From DQ towards DQG, one inequality at a time: triplet BH₂⁻, (6e, 6o)

The model geometry, chosen for the triplet, is C2v, with these bond lengths in Å: each B–H 1.23. Angle: H1–B–H2 127°. H is the Coulomb Hamiltonian of 6 electrons in the 6 natural orbitals of a ³B₁ CASSCF/6-31G solution, with 1 inner orbital (1 a₁) kept full. This finite model is defined by its integrals in double precision, and its lower bounds say nothing about the continuum.

Orbitals (C2v labels; main atomic weights):
1 (a₁): σ(B–H); H 1s 53%, B 2s 41%
2 (b₂): σ(B–H); H 1s 54%, B 2p 46%
3 (a₁): on B; B 2p 72%, B 2s 24%
4 (b₁): B 2pπ
5 (a₁): σ*(B–H); H 1s 44%, B 2s 35%
6 (b₂): σ*(B–H); B 2p 54%, H 1s 46%

The determinant Φ with occupations |221100⟩ and unpaired spins up lies at −25.6913 hartree. E is H's lowest triplet eigenvalue, in millihartree (mEh) from there, and −E will be called the correlation energy. Starting from the DQ lower bound, how much does each short violated inequality of type G buy?

Energy bounds are rounded outwards (lower ones down, upper ones up). The gaps and percentages that follow come from the printed numbers.

⟨H⟩ is linear in the one- and two-electron density matrices (the moments), so its minimum under conditions that every state obeys is a lower bound, here certified in interval arithmetic. The minimizing moments are called the optimum. With annihilators a, occupations n = a†a and their total N, ⟨B†B⟩ ≥ 0 for any linear combination B of monomials aa (D), a†a† (Q) or a†a (G). With S_z = S = 1, the sum rules are ⟨X(N↑ − 4)⟩ = ⟨X(N↓ − 2)⟩ = ⟨XS₊⟩ = 0 for X = 1 or a†a.

Full CI (51 ³B₁ functions) gives a state Ψ with the leading weights |221100⟩ 0.974, |111111⟩ 0.0060, |121110⟩ 0.0048, |201120⟩ 0.0032, |021120⟩ 0.0031, |201102⟩ 0.0029 and occupations 1.979, 1.976, 1.000, 1.000, 0.027, 0.017. Ψ proves E ≤ −32.52 and is numerically exact, so a lower bound's gap to that is its own slack. DQ gives E ≥ −53.97, a gap of 66% of the correlation energy, and DQG gives E ≥ −34.81 (7.0%, in 0.09 s). Each step below finds a few monomials that expose a violation in the last optimum, imposes the condition on all their combinations (a small block of its matrix), and minimizes again. Progress is given as a share of the way from DQ to DQG. Moments are uncertified, and those of the DQ optimum include the occupations 1.968, 1.967, 1.001, 1.000, 0.033, 0.031.

Step 1. The optimum violates G on orbitals 5, 6 [σ*(B–H)]. Take B₁ = a†₆↑a₅↓ and B₂ = a†₅↑a₆↓.
rounded mean of | Ψ | DQ
B₁†B₁ = n₅↓(1−n₆↑) = n₅↓ − n₅↓n₆↑ | 0.008 | −0.003
B₂†B₂ = (1−n₅↑)n₆↓ = n₆↓ − n₅↑n₆↓ | 0.004 | −0.003
B₁†B₂ = a†₅↓a₆↑a†₅↑a₆↓ = −a†₅↑a†₅↓a₆↓a₆↑ | −0.004 | −0.010
The last column's −0.003 for B₁ is already impossible, and the cross term makes it worse. For B = B₁ + B₂, ⟨B†B⟩ = −0.003 − 0.003 − 2×0.010 = −0.026, against 0.004 in Ψ. Then E ≥ −51.84, up by 2.13, and 11% of the way.

Step 2. The optimum violates G on orbitals 1 [σ(B–H)], 4 [B 2pπ] and 5 [σ*(B–H)]. Take B₁ = a†₅↑a₁↓ and B₂ = a†₄↑a₄↓.
rounded mean of | Ψ | after step 1
B₁†B₁ = n₁↓(1−n₅↑) = n₁↓ − n₁↓n₅↑ | 0.981 | 0.977
B₂†B₂ = (1−n₄↑)n₄↓ = n₄↓ − n₄↑n₄↓ | 0.003 | −0.003
B₁†B₂ = a†₁↓a₅↑a†₄↑a₄↓ = −a†₁↓a†₄↑a₅↑a₄↓ | −0.052 | −0.096
The last column's −0.003 for B₂ is already impossible, and the cross term makes it worse. For B = B₁ + 6B₂, ⟨B†B⟩ = 0.977 − 36×0.003 − 12×0.096 = −0.283, against 0.465 in Ψ. Then E ≥ −51.14, up by 0.70, and 15% of the way.

Step 3. The optimum violates G on orbitals 2 [σ(B–H)] and 6 [σ*(B–H)]. Take B₁ = a†₆↑a₂↓ and B₂ = a†₂↑a₆↓.
rounded mean of | Ψ | after step 2
B₁†B₁ = n₂↓(1−n₆↑) = n₂↓ − n₂↓n₆↑ | 0.984 | 0.976
B₂†B₂ = (1−n₂↑)n₆↓ = n₆↓ − n₂↑n₆↓ | 0.004 | 0.004
B₁†B₂ = a†₂↓a₆↑a†₂↑a₆↓ = −a†₂↑a†₂↓a₆↓a₆↑ | 0.054 | 0.107
In the last column the cross term's size exceeds the Cauchy–Schwarz limit √(0.976×0.004) = 0.062. For B = B₁ − 6B₂, ⟨B†B⟩ = 0.976 + 36×0.004 − 12×0.107 = −0.164, against 0.480 in Ψ. Then E ≥ −50.79, up by 0.35, and 17% of the way.

Step 4. The optimum violates G on orbitals 3 [on B] and 6 [σ*(B–H)]. For B = a†₆↑a₃↓, B†B = n₃↓(1−n₆↑) = n₃↓ − n₃↓n₆↑ has the mean 0.001 in Ψ, but −0.005 in that optimum. Then E ≥ −50.59, up by 0.20, and 18% of the way.

Step 5. The optimum violates G on orbitals 1, 2 [σ(B–H)]. Take B₁ = a†₂↑a₁↓ and B₂ = a†₁↑a₂↓.
rounded mean of | Ψ | after step 4
B₁†B₁ = n₁↓(1−n₂↑) = n₁↓ − n₁↓n₂↑ | 0.007 | −0.002
B₂†B₂ = (1−n₁↑)n₂↓ = n₂↓ − n₁↑n₂↓ | 0.005 | −0.003
B₁†B₂ = a†₁↓a₂↑a†₁↑a₂↓ = −a†₁↑a†₁↓a₂↓a₂↑ | −0.005 | −0.007
The last column's −0.003 for B₂ is already impossible, and the cross term makes it worse. For B = B₁ + B₂, ⟨B†B⟩ = −0.002 − 0.003 − 2×0.007 = −0.019, against 0.002 in Ψ. Then E ≥ −49.87, up by 0.72, and 21% of the way.

Step 6. The optimum violates G on orbitals 1, 2 [σ(B–H)] and 5, 6 [σ*(B–H)]. Take B₁ = a†₆↓a₂↓, B₂ = a†₅↓a₁↓ and B₃ = a†₁↑a₅↑.
rounded mean of | Ψ | after step 5
B₁†B₁ = n₂↓(1−n₆↓) = n₂↓ − n₂↓n₆↓ | 0.986 | 0.981
B₂†B₂ = n₁↓(1−n₅↓) = n₁↓ − n₁↓n₅↓ | 0.982 | 0.980
B₃†B₃ = (1−n₁↑)n₅↑ = n₅↑ − n₁↑n₅↑ | 0.006 | 0.010
B₁†B₂ = a†₂↓a₆↓a†₅↓a₁↓ = −a†₂↓a†₅↓a₆↓a₁↓ | 0.005 | 0.002
B₁†B₃ = a†₂↓a₆↓a†₁↑a₅↑ = a†₁↑a†₂↓a₆↓a₅↑ | −0.039 | −0.086
B₂†B₃ = a†₁↓a₅↓a†₁↑a₅↑ = a†₁↑a†₁↓a₅↓a₅↑ | −0.056 | −0.095
For B = B₁ + B₂ + 8B₃, the last column gives ⟨B†B⟩ = 0.981 + 0.980 + 64×0.010 + 2×0.002 − 16×0.086 − 16×0.095 = −0.291, against 0.842 in Ψ. Then E ≥ −49.50, up by 0.37, and 23% of the way.

Step 7. The optimum violates G on orbitals 1 [σ(B–H)], 4 [B 2pπ] and 5 [σ*(B–H)]. Take B₁ = a†₄↓a₁↓ and B₂ = a†₄↑a₅↑.
rounded mean of | Ψ | after step 6
B₁†B₁ = n₁↓(1−n₄↓) = n₁↓ − n₁↓n₄↓ | 0.987 | 0.979
B₂†B₂ = (1−n₄↑)n₅↑ = n₅↑ − n₄↑n₅↑ | 0.003 | 0.003
B₁†B₂ = a†₁↓a₄↓a†₄↑a₅↑ = a†₁↓a†₄↑a₅↑a₄↓ | 0.052 | 0.081
In the last column the cross term's size exceeds the Cauchy–Schwarz limit √(0.979×0.003) = 0.054. For B = B₁ − 9B₂, ⟨B†B⟩ = 0.979 + 81×0.003 − 18×0.081 = −0.236, against 0.294 in Ψ. Then E ≥ −49.34, up by 0.16, and 24% of the way.

Step 8. The optimum violates G on orbital 2 [σ(B–H)]. For B = a†₂↑a₂↓, B†B = (1−n₂↑)n₂↓ = n₂↓ − n₂↑n₂↓ has the mean 0.005 in Ψ, but −0.003 in that optimum. Then E ≥ −49.16, up by 0.18, and 25% of the way.

Step 9. The optimum violates G on orbitals 5, 6 [σ*(B–H)]. Take B₁ = a†₆↑a₆↓ and B₂ = a†₅↑a₅↓.
rounded mean of | Ψ | after step 8
B₁†B₁ = (1−n₆↑)n₆↓ = n₆↓ − n₆↑n₆↓ | 0.004 | −0.001
B₂†B₂ = (1−n₅↑)n₅↓ = n₅↓ − n₅↑n₅↓ | 0.005 | −0.001
B₁†B₂ = a†₆↓a₆↑a†₅↑a₅↓ = a†₅↑a†₆↓a₆↑a₅↓ | −0.003 | −0.004
The last column's −0.001 for B₁ is already impossible, and the cross term makes it worse. For B = B₁ + B₂, ⟨B†B⟩ = −0.001 − 0.001 − 2×0.004 = −0.010, against 0.003 in Ψ. Then E ≥ −48.54, up by 0.62, and 28% of the way.

Step 10. The optimum violates G on orbitals 2 [σ(B–H)] and 3 [on B]. For B = a†₃↑a₂↓, B†B = n₂↓(1−n₃↑) = n₂↓ − n₂↓n₃↑ has the mean 0.001 in Ψ, but −0.003 in that optimum. Then E ≥ −48.43, up by 0.11, and 29% of the way.

Some later steps, taken in the same way:
step | type | the block's lowest eigenvalue | E ≥ | of the way | gap over −E
15 | G | −0.0040 | −46.94 | 37% | 44%
20 | G | −0.0022 | −46.69 | 38% | 44%
30 | G | −0.0023 | −45.95 | 42% | 41%
40 | G | −0.0028 | −45.00 | 47% | 38%

At step 10, withdrawing the block of step 1, 2, 3, 4, 5, 6, 7, 8, 9 or 10 would cost 1.22, 0.54, 0.17, 0.03, 0.45, 0.59, 0.17, 0.15, 0.66 or 0.11 mEh. After step 40, the whole matrix still has an eigenvalue of −0.043 in G.